Quantum bond vibrations in the cation of heptafulvene, C₈H₈⁺

In a Su–Schrieffer–Heeger model without Coulomb terms, 7 π electrons in all, each of spin ½, move on 8 carbon atoms, bonded along 1–2–3–4–5–6–7–8–2. The one-electron matrix h has −t on each of the 8 bonds, and each t is the coordinate of its own untruncated oscillator, with the potential (t − 1)²/κ and the quantum ω. In units of an unstrained bond's hopping, κ = 0.8 and ω = 0.05. Enclose the ground energy E, counted from the free oscillators' zero-point energy.

Bounds are rounded outwards (lower ones down, upper ones up), and both terms of a bond's energy are rounded so as to lower it. The tables' gaps come from the printed numbers.

At t = 1, det(x + h) = (x³ + x² − 2x − 1)(x⁵ − x⁴ − 5x³ + 4x² + 4x − 1). The occupied Hückel levels are −2.091, −1.443, −1.247, −0.216, the last singly, which give −9.778. A Lewis structure that doubles 1–2, 3–4, 5–6, at t = 1.8, gives E ≤ −3·2.8 = −8.4.

At any geometry the electrons' energy is at least −tr|X| − μ, with X = h − μ, and tr|X| ≤ tr(A + XA⁻¹X)/2 for every matrix A > 0. That is quadratic in the t's, so H lies above a set of softened harmonic oscillators. For μ = 0 and a diagonal A, each atom adds −A/2. A bond gains −ct², with c the mean of 1/A on its two atoms, and its ground energy is −c/(1 − κc) + (ω/2)(√(1 − κc) − 1).
A = 2.2, as in McClelland's bound, gives E ≥ −8·1.1 − 8(0.7143 + 0.0051) = −14.5552. Better, take A = 1.6 on the one atom with one bond, 2.2 on the six atoms with two bonds and 2.7 on the one atom with three bonds:
one bond of type 1–3: c = 215/432, 1 − κc = 65/108, energy −0.827 − 0.0057
five bonds of type 2–2: c = 5/11, 1 − κc = 7/11, energy −0.7143 − 0.0051
two bonds of type 2–3: c = 245/594, 1 − κc = 199/297, energy −0.6156 − 0.0046
So E ≥ −(1·1.6 + 6·2.2 + 1·2.7)/2 − 1·0.8327 − 5·0.7194 − 2·0.6202 = −14.4201.

From above, relaxing the bonds to t = 1 + κp, with p the bond order, moves the levels to −3.09, −2.13, −1.91, −0.41, at an elastic cost of 2.447. From the unrounded levels, that determinant gives E ≤ −12.213, and mixing in states with one phonon and one electron–hole pair gives E ≤ −12.228 (20 ms). The tables give upper minus lower bound relative to the upper bound's gain over Hückel, here 2.450. The choice A = |X|, with μ at the Fermi level, makes the inequality exact at one geometry, but here μ lies on the half-filled level, so |X| is singular. The first two rows are worked above, and the last bound is a separate certificate with a full matrix A.
A | E ≥ | gap
a number | −14.5552 | 95%
by number of bonds | −14.4201 | 89%
optimized (0.2 s) | −12.482 | 10%

The optimized A leaves frequencies of 0.06, 0.45, 0.52, 0.63, 0.70, 0.77, 0.78, 0.82 times ω. Against the determinant it loses 0.269, 70% of that in the potential's minimum and 30% in zero-point energy, while the phonon admixture gains 0.015. Uncertified:
bonds | relaxed t | mean t in the lower bound
1–2 | 1.55 | 1.53
2–3, 2–8 | 1.37 | 1.38
3–4, 7–8 | 1.58 | 1.56
4–5, 6–7 | 1.46 | 1.46
5–6 | 1.54 | 1.54

one change | range of relaxed t | E ≥, optimized A | E ≤ | gap
ω = 0.03 | as above | −12.449 | −12.222 | 9.3%
ω = 0.3 | as above | −12.855 | −12.296 | 22%
ω = 0.5 | as above | −13.115 | −12.342 | 30%
ω = 1 | as above | −13.691 | −12.433 | 47%
κ = 0.1 | 1.05 to 1.07 | −10.137 | −10.083 | 18%
κ = 0.2 | 1.10 to 1.14 | −10.473 | −10.389 | 14%
κ = 0.3 | 1.15 to 1.21 | −10.806 | −10.695 | 12%
κ = 1.2 | 1.54 to 1.88 | −13.839 | −13.459 | 10%
κ = 1.5 | 1.66 to 2.11 | −14.870 | −14.386 | 11%